Ising model on the simple cubic lattice, with J₁, J₂, J₄, J₅, J₆ and h

The infinite simple cubic lattice consists of the integer points (x, y, z), with metric R² = x² + y² + z². Each site has a spin σ = ±1, and H = Σ J σᵢσⱼ − Σ h σᵢ, counting each pair once, with couplings labelled by symmetry class.

class | R² | example | pairs per site
1 | 1 | (0,0,0) to (1,0,0) | 3
2 | 2 | (0,0,0) to (1,1,0) | 6
4 | 4 | (0,0,0) to (2,0,0) | 3
5 | 5 | (0,0,0) to (2,1,0) | 12
6 | 6 | (0,0,0) to (2,1,1) | 12

Bound the ground-state energy per site, E₀, for (J₁, J₂, J₄, J₅, J₆, h) = (−12, 4, 4, 1, 6, 39), (6, 3, 2, −2, −1, 1) and (4, 1, 1, 1, 1, 82).

With spatial averages M = ⟨σ⟩ and C = ⟨σᵢσⱼ⟩, the energy per site is E = 3J₁C₁ + 6J₂C₂ + 3J₄C₄ + 12J₅C₅ + 12J₆C₆ − hM. An inequality that holds in every state of a small cluster can be averaged over all the cluster's symmetry images. That makes it a linear constraint on these moments in any configuration, periodic or not. Below, a, b, c, … are the values on a cluster's sites, in order, and brackets give the classes of their pairs. Each step adds a constraint that the last optimum violates, and minimizes E again. The steps were picked from a wider search, with the final certificate known.

For (−12, 4, 4, 1, 6, 39), E = −39M − 36C₁ + 24C₂ + 12C₄ + 12C₅ + 72C₆. Term by term, E ≥ −195 at the moments (M, C₁, C₂, C₄, C₅, C₆) = (1, 1, −1, −1, −1, −1).
On the pair a (0,0,0), b (2,1,1) [in class 6], L₁ = ⟨(1−a)(1−b)⟩ = 1 − 2M + C₆ ≥ 0. It was −2 at the last optimum; now linear programming gives E ≥ −156 at (0, 1, −1, −1, −1, −1).
On the equilateral triangle a (1,2,0), b (0,0,1), c (2,1,2) [all pairs in class 6], ⟨(a+b+c)²⟩ = 3 + 6C₆ ≥ 1, as the sum is odd, so L₂ = 1 + 3C₆ ≥ 0. It was −2; now E ≥ −121 at (1/3, 1, −1, −1, −1, −1/3).
On a (−1,0,0), b (0,0,0), c (1,0,0), d (0,2,1) [ab, bc in class 1; ac in 4; bd in 5; ad, cd in 6], ⟨(a−b+c+d−1)²⟩ = 5 − 4M − 4C₁ + 2C₄ − 2C₅ + 4C₆ ≥ 1, so L₃ = 2 − 2M − 2C₁ + C₄ − C₅ + 2C₆ ≥ 0. It was −4/3; now E ≥ −105 at (1/3, 1, −1, 1/3, −1, −1/3).
On the tetrahedron a (0,0,0), b (1,2,0), c (2,0,1), d (0,1,2) [ab, ac, ad in 5; bc, bd, cd in 6], ⟨(a+b+c+d−1)²⟩ = 5 − 8M + 6C₅ + 6C₆ ≥ 1, so L₄ = 2 − 4M + 3C₅ + 3C₆ ≥ 0. It was −10/3; now E ≥ −454/5 at (−2/5, 1, −1, −1, −13/15, −1/3).
On a (0,1,0), b (2,1,0), c (0,0,1), d (2,0,1), e (1,2,2) [ac, bd in 2; ab, cd in 4; ad, ae, bc, be, ce, de in 6], ⟨(a+b+c+d+2e−1)²⟩ = 9 − 12M + 4C₂ + 4C₄ + 20C₆ ≥ 1, so L₅ = 2 − 3M + C₂ + C₄ + 5C₆ ≥ 0. It was −7/15; now E ≥ −173/2 at (−1/2, 1, −1, −5/6, −1, −1/3).
On the centred octahedron a (0,0,−1), b (0,−1,0), c (−1,0,0), d (0,0,0), e (1,0,0), f (0,1,0), g (0,0,1) [ad, bd, cd, de, df, dg in 1; ab, ac, ae, af, bc, be, bg, cf, cg, ef, eg, fg in 2; ag, bf, ce in 4], ⟨(a+b+c−3d+e+f+g)²⟩ = 15 − 36C₁ + 24C₂ + 6C₄ ≥ 1, so L₆ = 7 − 18C₁ + 12C₂ + 3C₄ ≥ 0. It was −51/2; now E ≥ −139/3 at (1/3, 5/9, 1/9, 5/9, 1/9, −1/3).
The certificate is E + 139/3 = (1/2)L₁ + (61/6)L₂ + 3L₃ + 5L₄ + 4L₅ + (5/3)L₆, in which no term is negative. From above, a search of periodic cells suggests σ = −1 only where z ≡ 0 mod 3 (3-site cell). Per cell 2 of 9, 8 of 18, 2 of 9, 16 of 36 and 24 of 36 pairs are antiparallel, which matches the optimum, so E₀ = −139/3.
Relative to the ordering energy (a uniformly random configuration’s energy minus this one’s), 139/3, the gap went 321%, 237%, 161%, 127%, 96%, 87%, 0, and dropping one constraint reopens it to 0.26% (L₁), 42% (L₂), 12% (L₃), 36% (L₄), 20% (L₅) or 87% (L₆). For general couplings the multipliers are (8J₂ + 2h − J₁ − 22J₄ − 32J₅)/4 on L₁, (24J₆ − 5J₁ − 6J₂ − 18J₄ − 8J₅ − h)/6 on L₂, (6J₄ − 3J₁ − 12J₂)/4 on L₃, (2J₄ + 16J₅ − J₁ − 4J₂)/4 on L₄, J₁ + 2J₂ + 2J₄ on L₅ and (4J₂ − J₁ − 2J₄)/12 on L₆. Varying J₄ alone, the proof holds for 2 ≤ J₄ ≤ 45/11.

For (6, 3, 2, −2, −1, 1), E = −M + 18C₁ + 18C₂ + 6C₄ − 24C₅ − 12C₆. With L₁ to L₆, E ≥ −79 at (1, −1, −1, −1, 1, 1).
On (0,0,0), (1,0,0) [in class 1], L₇ = ⟨(1−a)(1−b)⟩ = 1 − 2M + C₁ ≥ 0. It was −2; now E ≥ −78 at (0, −1, −1, −1, 1, 1).
On (0,0,0), (1,0,0), (2,0,0) [ab, bc in 1; ac in 4], (a+b+c)² ≥ 1 gives L₈ = 1 + 2C₁ + C₄ ≥ 0. It was −2; now E ≥ −66 at (0, −1, −1, 1, 1, 1).
On a (0,−1,0), b (−1,0,0), c (1,0,0), d (0,1,0), e (0,0,2) [ab, ac, bd, cd in 2; ad, bc in 4; ae, be, ce, de in 5], ⟨(a+b+c+d−e)²⟩ = 5 + 8C₂ + 4C₄ − 8C₅ ≥ 1, so L₉ = 1 + 2C₂ + C₄ − 2C₅ ≥ 0. It was −2; now E ≥ −48 at (0, −1, 0, 1, 1, 1).
On a (2,0,−1), b (0,−1,0), c (0,0,0), d (2,0,0), e (0,1,0), f (2,0,1) [ad, bc, ce, df in 1; af, be, cd in 4; ac, bd, cf, de in 5; ab, ae, bf, ef in 6], ⟨(a−b−c+d−e+2f)²⟩ = 9 + 10C₁ + 4C₄ − 10C₅ − 12C₆ ≥ 1, so L₁₀ = 4 + 5C₁ + 2C₄ − 5C₅ − 6C₆ ≥ 0. It was −10; now E ≥ −32 at (0, −1, −1, 1, 0, 1/6).
On a (0,−1,0), b (−1,0,0), c (0,0,0), d (1,0,0), e (0,1,0), f (0,0,2) [ac, bc, cd, ce in 1; ab, ad, be, de in 2; ae, bd, cf in 4; af, bf, df, ef in 5], ⟨(a+b+c+d+e−f−1)²⟩ = 7 − 8M + 8C₁ + 8C₂ + 2C₄ − 8C₅ ≥ 1, so L₁₁ = 3 − 4M + 4C₁ + 4C₂ + C₄ − 4C₅ ≥ 0. It was −4; now E ≥ −31 at (−1, −1, −1, 1, 0, 1/6).
On the sites of L₆, ⟨(a+b+c+d+e+f+g)²⟩ = 7 + 12C₁ + 24C₂ + 6C₄ ≥ 1, so L₁₂ = 1 + 2C₁ + 4C₂ + C₄ ≥ 0. It was −4; now E ≥ −77/3 at (−11/15, −11/15, −2/15, 1, 13/15, −1/3).
On a (0,0,0), b (2,0,0), c (0,1,0), d (2,1,0), e (0,0,1), f (2,0,1), g (0,1,1), add these lines, whose means follow the arrows:
  ac + ae + bd + bf + cg + eg → 6C₁
  ag + ce + df → 3C₂
  −(ab + cd + ef) → −3C₄
  −(ad + af + bc + be + dg + fg) → −6C₅
  −(bg + cf + de) → −3C₆
Over 2⁷ states the least sum is −3, so L₁₃ = 1 + 2C₁ + C₂ − C₄ − 2C₅ − C₆ ≥ 0. It was −3; now E ≥ −16 at (0, −1/3, 0, −1/3, 1/3, 0).
The certificate is E + 16 = (7/16)L₈ + (183/40)L₉ + (29/20)L₁₀ + (1/4)L₁₁ + (91/80)L₁₂ + (33/10)L₁₃. Take σ = −1 only where x + 2y − z ≡ 0, 1 mod 4 (4-site cell). Per cell 8 of 12, 12 of 24, 8 of 12, 16 of 48 and 24 of 48 pairs are antiparallel, which matches the optimum, so E₀ = −16.
Relative to the ordering energy, 16, the gap went 394%, 388%, 313%, 200%, 100%, 94%, 60%, 0, and dropping one constraint reopens it to 1.8% (L₈), 54% (L₉), 53% (L₁₀), 2.1% (L₁₁), 28% (L₁₂) or 60% (L₁₃). The simpler choice of σ = −1 only where x + y − z ≡ 0 mod 3 (3-site cell) has moments (1/3, −1/3, 1/3, −1/3, 1/3, 0), so the certificate's nonzero terms are L₉ = 2/3, L₁₂ = 4/3 and L₁₃ = 1/3, and it lies (183/40)·(2/3) + (91/80)·(4/3) + (33/10)·(1/3) = 17/3 above the lower bound.

For (4, 1, 1, 1, 1, 82), E = −82M + 12C₁ + 6C₂ + 3C₄ + 12C₅ + 12C₆. With L₁ to L₁₃, E ≥ −57 at (1, 1, 1, −1/3, −1/3, 1).
On (0,0,0), (2,1,0) [in class 5], L₁₄ = ⟨(1−a)(1−b)⟩ = 1 − 2M + C₅ ≥ 0. It was −4/3; now E ≥ −483/11 at (6/11, 1/11, 0, −9/11, 1/11, 1/11).
On (0,0,0), (1,1,0) [in class 2], L₁₅ = ⟨(1−a)(1−b)⟩ = 1 − 2M + C₂ ≥ 0. It was −1/11; now E ≥ −565/13 at (7/13, 1/13, 1/13, −11/13, 1/13, 1/13).
On (0,0,0), (2,0,0) [in class 4], L₁₆ = ⟨(1−a)(1−b)⟩ = 1 − 2M + C₄ ≥ 0. It was −12/13; now E ≥ −41 at (1/2, 0, 0, 0, 0, 0).
On the sites of L₅, ⟨(a+b+c+d+e−2)²⟩ = 9 − 20M + 4C₂ + 4C₄ + 12C₆ ≥ 1, so L₁₇ = 2 − 5M + C₂ + C₄ + 3C₆ ≥ 0. It was −1/2; now E ≥ −201/5 at (3/5, 1/5, 1/5, 1/5, 1/5, 1/5).
On a (−1,0,0), b (0,0,0), c (1,0,0), d (0,2,0), e (−1,0,1), f (0,0,1), g (1,0,1), k (0,2,1), add:
  −5(a + b + c + d + e + f + g + k) → −40M
  ab + ae + bc + bf + cg + dk + ef + fg → 8C₁
  af + be + bg + cf → 4C₂
  ac + bd + eg + fk → 4C₄
  ad + ag + bk + cd + ce + df + ek + gk → 8C₅
  ak + ck + de + dg → 4C₆
Over 2⁸ states the least sum is −16, so L₁₈ = 4 − 10M + 2C₁ + C₂ + C₄ + 2C₅ + C₆ ≥ 0. It was −3/5; now E ≥ −39 at (3/4, 1/2, 1/2, 1/2, 1/2, 1/2).
The certificate is E + 39 = 10L₁ + 8L₇ + 8L₁₄ + 4L₁₅ + L₁₆ + 2L₁₈. Take σ = −1 only at (0,0,0), (1,1,3), with periods (2,2,0), (2,0,2), (0,2,2) (16-site cell). Per cell 12 of 48, 24 of 96, 12 of 48, 48 of 192 and 48 of 192 pairs are antiparallel, which matches the optimum, so E₀ = −39.
Relative to the ordering energy, 39, the gap went 46%, 13%, 11%, 5.1%, 3.1%, 0, and dropping one constraint reopens it to 9.7% (L₁), 3.4% (L₇), 10% (L₁₄), 3.4% (L₁₅), 0.85% (L₁₆) or 3.1% (L₁₈). As C₄ = 1/2 − (1/2)L₁ − L₇ − L₁₄ − (1/2)L₁₅ + (1/2)L₁₆ + (1/2)L₁₈, any configuration within ε of E₀ has 1/2 − (1/8)ε ≤ C₄ ≤ 1/2 + (1/2)ε.

The searches whose results were kept took 3 s.